Is the CCSD density matrix that of any state? Azete (C₃H₃N) with C3–N at 1.7 Å, (8e, 8o)

The model geometry is planar Cs, with these bond lengths in Å: C1–C2 1.33; C1–C3 1.53; C2–N 1.53; C3–N 1.27; C1–H1 1.07; C2–H2 1.07; C3–H3 1.08. Angles: C3–C1–C2 86°, H1–C1–C2 137°, H2–C2–C1 140°, H3–C3–C1 136°. From there C3–N is set to 1.7 Å, with the other exactly given coordinates fixed. H is the Coulomb Hamiltonian of 8 electrons in the 8 natural orbitals of a ¹A′ CASSCF/cc-pVDZ solution, with 10 inner orbitals (10 a′) kept full. This finite model is defined by its integrals in double precision, and its lower bounds say nothing about the continuum.

Orbitals (Cs labels; main atomic weights):
1 (a′): σ(C1–C3); C1 2p 41%, C3 2p 30%
2 (a′): σ(C3–N); N 2p 55%, C3 2p 33%
3 (a″): π(C–C, C–N); C2 2p 36%, C1 2p 36%
4 (a″): mixed π; N 2p 39%, C3 2p 33%
5 (a″): mixed π; C3 2p 38%, N 2p 37%
6 (a″): π*(C–C, C–N); C1 2p 40%, C2 2p 35%
7 (a′): σ*(C3–N); N 2p 41%, C3 2p 34%
8 (a′): σ*(C1–C3); C3 2p 35%, C1 2p 32%, C1/C3 2s 29%

The determinant Φ with occupations |22220000⟩ lies at −169.4906 hartree. E is H's lowest singlet eigenvalue, in millihartree (mEh) from there, and −E will be called the correlation energy. Which positivity conditions do the CCSD moments break, and does that take the CCSD energy below E?

Energy bounds are rounded outwards (lower ones down, upper ones up), and the Hartree–Fock, MP2, CCSD and CCSD(T) energies towards E. The bounds' gaps, and the percentages that follow, come from the printed numbers.

⟨H⟩ is linear in the one- and two-electron density matrices (the moments), so its minimum under conditions that every state obeys is a lower bound, here certified in interval arithmetic. The minimizing moments are called the optimum. With annihilators a, occupations n = a†a and their total N, ⟨B†B⟩ ≥ 0 for any linear combination B of monomials aa (D), a†a† (Q) or a†a (G). For aaa (T1) or a†aa (T2), the three-electron terms cancel in ⟨B†B + BB†⟩ ≥ 0. The moments are spin-invariant, and obey the sum rules ⟨X(N − 8)⟩ = ⟨XS_z⟩ = 0 for X = 1 or a†a.

Full CI (900 ¹A′ functions) gives a state Ψ with the leading weights |22220000⟩ 0.518, |22202000⟩ 0.348, |22111100⟩ 0.054, |20220020⟩ 0.011, |21211010⟩ 0.011, |20202020⟩ 0.010. Ψ proves E ≤ −224.690 and is numerically exact, so a lower bound's gap to that is its own slack. MP2, CCSD (iterated from the CISD amplitudes) and CCSD(T) are floating-point values for the same H, on the restricted Hartree–Fock solution that Φ relaxes to. Its HOMO–LUMO gap is 0.30 hartree. In mEh from Φ, it lies at −31.828, MP2 at −111.428, CCSD at −211.745 and CCSD(T) at −636.825.

The CCSD moments are symmetrized matrix elements between its left (Λ) and right states. They obey the sum rules and give its energy, but since the two states differ, squares need not be positive. Like the optima, they are uncertified. In this selection, n with no arrow counts both spins, and S is an orbital's spin.
rounded mean of | Ψ | CCSD | DQG+T1+T2 | DQG
n₁ | 1.971 | 1.975 | 1.970 | 1.961
n₂ | 1.927 | 1.936 | 1.924 | 1.911
n₃ | 1.902 | 1.910 | 1.900 | 1.900
n₄ | 1.177 | 1.655 | 1.177 | 1.138
n₅ | 0.822 | 0.347 | 0.822 | 0.862
n₆ | 0.100 | 0.087 | 0.101 | 0.103
n₇ | 0.074 | 0.065 | 0.077 | 0.087
n₈ | 0.028 | 0.025 | 0.029 | 0.038
a†₅↑a†₅↓a₄↓a₄↑ | −0.449 | −0.424 | −0.449 | −0.450
a†₇↑a†₇↓a₂↓a₂↑ | −0.153 | −0.132 | −0.154 | −0.166
a†₆↑a†₆↓a₃↓a₃↑ | −0.111 | −0.088 | −0.109 | −0.127
S₅·S₆ | −0.033 | −0.047 | −0.032 | −0.032
S₄·S₆ | −0.027 | 0.006 | −0.026 | −0.023

An eigenvalue is the least value of a condition's mean square over B with coefficients of norm 1. For the CCSD moments:
condition | eigenvalue | its operator B
D | −0.10 | 0.86 a₅↓a₅↑ + 0.37 a₄↓a₄↑ − 0.23 a₆↓a₆↑ − 0.12 a₅↓a₄↑ + 0.12 a₅↑a₄↓ + …
Q | −0.10 | 0.86 a†₄↑a†₄↓ + 0.38 a†₅↑a†₅↓ − 0.23 a†₃↑a†₃↓ + 0.11 a†₃↑a†₄↓ − 0.11 a†₃↓a†₄↑ + …
G | −0.11 | 0.53 a†₄↑a₅↑ + 0.53 a†₄↓a₅↓ − 0.32 a†₂↑a₇↑ − 0.32 a†₂↓a₇↓ + 0.22 a†₅↑a₄↑ + …
T1 | −0.099 | 0.68 a₇↑a₄↓a₄↑ + 0.43 a₅↓a₅↑a₂↑ + 0.36 a₇↑a₅↓a₅↑ − 0.20 a₅↓a₄↑a₂↑ + 0.20 a₅↑a₄↓a₂↑ + …
T2 | −0.20 | 0.52 a†₄↓a₅↓a₅↑ − 0.47 n₅↑a₄↑ − 0.47 n₅↓a₄↑ + 0.39 n₄↓a₄↑ − 0.15 a†₂↓a₇↓a₄↑ + …

CCSD violates D, for example on orbitals 4, 5 [mixed π]. Take B₁ = a₄↓a₄↑ and B₂ = a₅↓a₅↑.
rounded mean of | Ψ | CCSD
B₁†B₁ = n₄↑n₄↓ | 0.549 | 0.774
B₂†B₂ = n₅↑n₅↓ | 0.372 | 0.121
B₁†B₂ = a†₄↑a†₄↓a₅↓a₅↑ | −0.449 | −0.424
In the last column the cross term's size exceeds the Cauchy–Schwarz limit √(0.774×0.121) = 0.306. For B = B₁ + 2B₂, ⟨B†B⟩ = 0.774 + 4×0.121 − 4×0.424 = −0.438, against 0.241 in Ψ.

CCSD violates Q, for example on orbitals 4, 5 [mixed π]. Take B₁ = a†₅↑a†₅↓ and B₂ = a†₄↑a†₄↓.
rounded mean of | Ψ | CCSD
B₁†B₁ = (1−n₅↑)(1−n₅↓) = 1 − n₅↑ − n₅↓ + n₅↑n₅↓ | 0.550 | 0.774
B₂†B₂ = (1−n₄↑)(1−n₄↓) = 1 − n₄↑ − n₄↓ + n₄↑n₄↓ | 0.373 | 0.120
B₁†B₂ = a₅↓a₅↑a†₄↑a†₄↓ = a†₄↑a†₄↓a₅↓a₅↑ | −0.449 | −0.424
In the last column the cross term's size exceeds the Cauchy–Schwarz limit √(0.774×0.120) = 0.305. For B = B₁ + 2B₂, ⟨B†B⟩ = 0.774 + 4×0.120 − 4×0.424 = −0.442, against 0.246 in Ψ.

CCSD violates G, for example on orbitals 4, 5 [mixed π]. Take B₁ = a†₅↑a₄↓ and B₂ = a†₄↑a₅↓.
rounded mean of | Ψ | CCSD
B₁†B₁ = n₄↓(1−n₅↑) = n₄↓ − n₄↓n₅↑ | 0.573 | 0.786
B₂†B₂ = (1−n₄↑)n₅↓ = n₅↓ − n₄↑n₅↓ | 0.395 | 0.132
B₁†B₂ = a†₄↓a₅↑a†₄↑a₅↓ = −a†₄↑a†₄↓a₅↓a₅↑ | 0.449 | 0.424
In the last column the cross term's size exceeds the Cauchy–Schwarz limit √(0.786×0.132) = 0.322. For B = B₁ − 2B₂, ⟨B†B⟩ = 0.786 + 4×0.132 − 4×0.424 = −0.382, against 0.357 in Ψ.

CCSD violates T1, for example on orbitals 4, 5 [mixed π] and 8 [σ*(C1–C3)]. Take B₁ = a₈↑a₅↓a₅↑ and B₂ = a₈↑a₄↓a₄↑ (braces are anticommutators).
rounded mean of | Ψ | CCSD
{B₁†, B₁} = n₅↑n₅↓n₈↑ + (1−n₅↑)(1−n₅↓)(1−n₈↑) = 1 − n₅↑ − n₅↓ − n₈↑ + n₅↑n₅↓ + n₅↑n₈↑ + n₅↓n₈↑ | 0.548 | 0.756
{B₂†, B₂} = n₄↑n₄↓n₈↑ + (1−n₄↑)(1−n₄↓)(1−n₈↑) | 0.374 | 0.137
{B₁†, B₂} = [n₈↑ + (1−n₈↑)]a†₅↑a†₅↓a₄↓a₄↑ = a†₅↑a†₅↓a₄↓a₄↑ | −0.449 | −0.424
In the last column the cross term's size exceeds the Cauchy–Schwarz limit √(0.756×0.137) = 0.322. For B = B₁ + 2B₂, ⟨B†B + BB†⟩ = 0.756 + 4×0.137 − 4×0.424 = −0.392, against 0.248 in Ψ.

CCSD violates T2, for example on orbitals 1 [σ(C1–C3)] and 4, 5 [mixed π]. Take B₁ = a†₁↓a₅↓a₅↑ and B₂ = a†₁↓a₄↓a₄↑.
rounded mean of | Ψ | CCSD
{B₁†, B₁} = (1−n₁↓)n₅↑n₅↓ + n₁↓(1−n₅↑)(1−n₅↓) = n₁↓ − n₁↓n₅↑ − n₁↓n₅↓ + n₅↑n₅↓ | 0.548 | 0.757
{B₂†, B₂} = (1−n₁↓)n₄↑n₄↓ + n₁↓(1−n₄↑)(1−n₄↓) | 0.375 | 0.137
{B₁†, B₂} = [(1−n₁↓) + n₁↓]a†₅↑a†₅↓a₄↓a₄↑ = a†₅↑a†₅↓a₄↓a₄↑ | −0.449 | −0.424
In the last column the cross term's size exceeds the Cauchy–Schwarz limit √(0.757×0.137) = 0.322. For B = B₁ + 2B₂, ⟨B†B + BB†⟩ = 0.757 + 4×0.137 − 4×0.424 = −0.391, against 0.252 in Ψ.

The lower bounds L are:
conditions | L | gap over −E | seconds
DQ | −1541.301 | 586% | 0.2
DQG | −249.854 | 11% | 0.2
DQG+T1 | −235.056 | 4.6% | 0.5
DQG+T1+T2 | −226.475 | 0.79% | 4.1
Each comes with an identity ⟨H⟩ − L = a sum of squares, which holds for any moments that obey the sum rules. Split by condition, the certificates found give, in mEh:
certificate | moments | D | Q | G | T1 | T2 | rounding | ⟨H⟩ − L
DQ | Ψ | 665.324 | 651.286 | – | – | – | 0.001 | 1316.611
DQ | CCSD | 673.831 | 655.726 | – | – | – | −0.001 | 1329.556
DQG | Ψ | 2.633 | 1.988 | 20.542 | – | – | 0.001 | 25.164
DQG | CCSD | 3.583 | 4.888 | 29.638 | – | – | 0.000 | 38.109
DQG+T1 | Ψ | 0.494 | 0.531 | 4.581 | 4.759 | – | 0.001 | 10.366
DQG+T1 | CCSD | 0.525 | 1.542 | 13.936 | 7.309 | – | −0.001 | 23.311
DQG+T1+T2 | Ψ | 0.008 | 0.006 | 0.483 | 0.189 | 1.099 | 0.000 | 1.785
DQG+T1+T2 | CCSD | 0.027 | 0.055 | 4.423 | 2.095 | 8.130 | 0.000 | 14.730

CCSD is at least 12.945 mEh above E (about 5.8% of −E), although no state has its moments. DQG already shows that CCSD(T) is below E, and DQG+T1+T2 puts it at least 410.350 mEh below (about 183% of −E). MP2 is at least 113.262 mEh above E (about 50% of −E).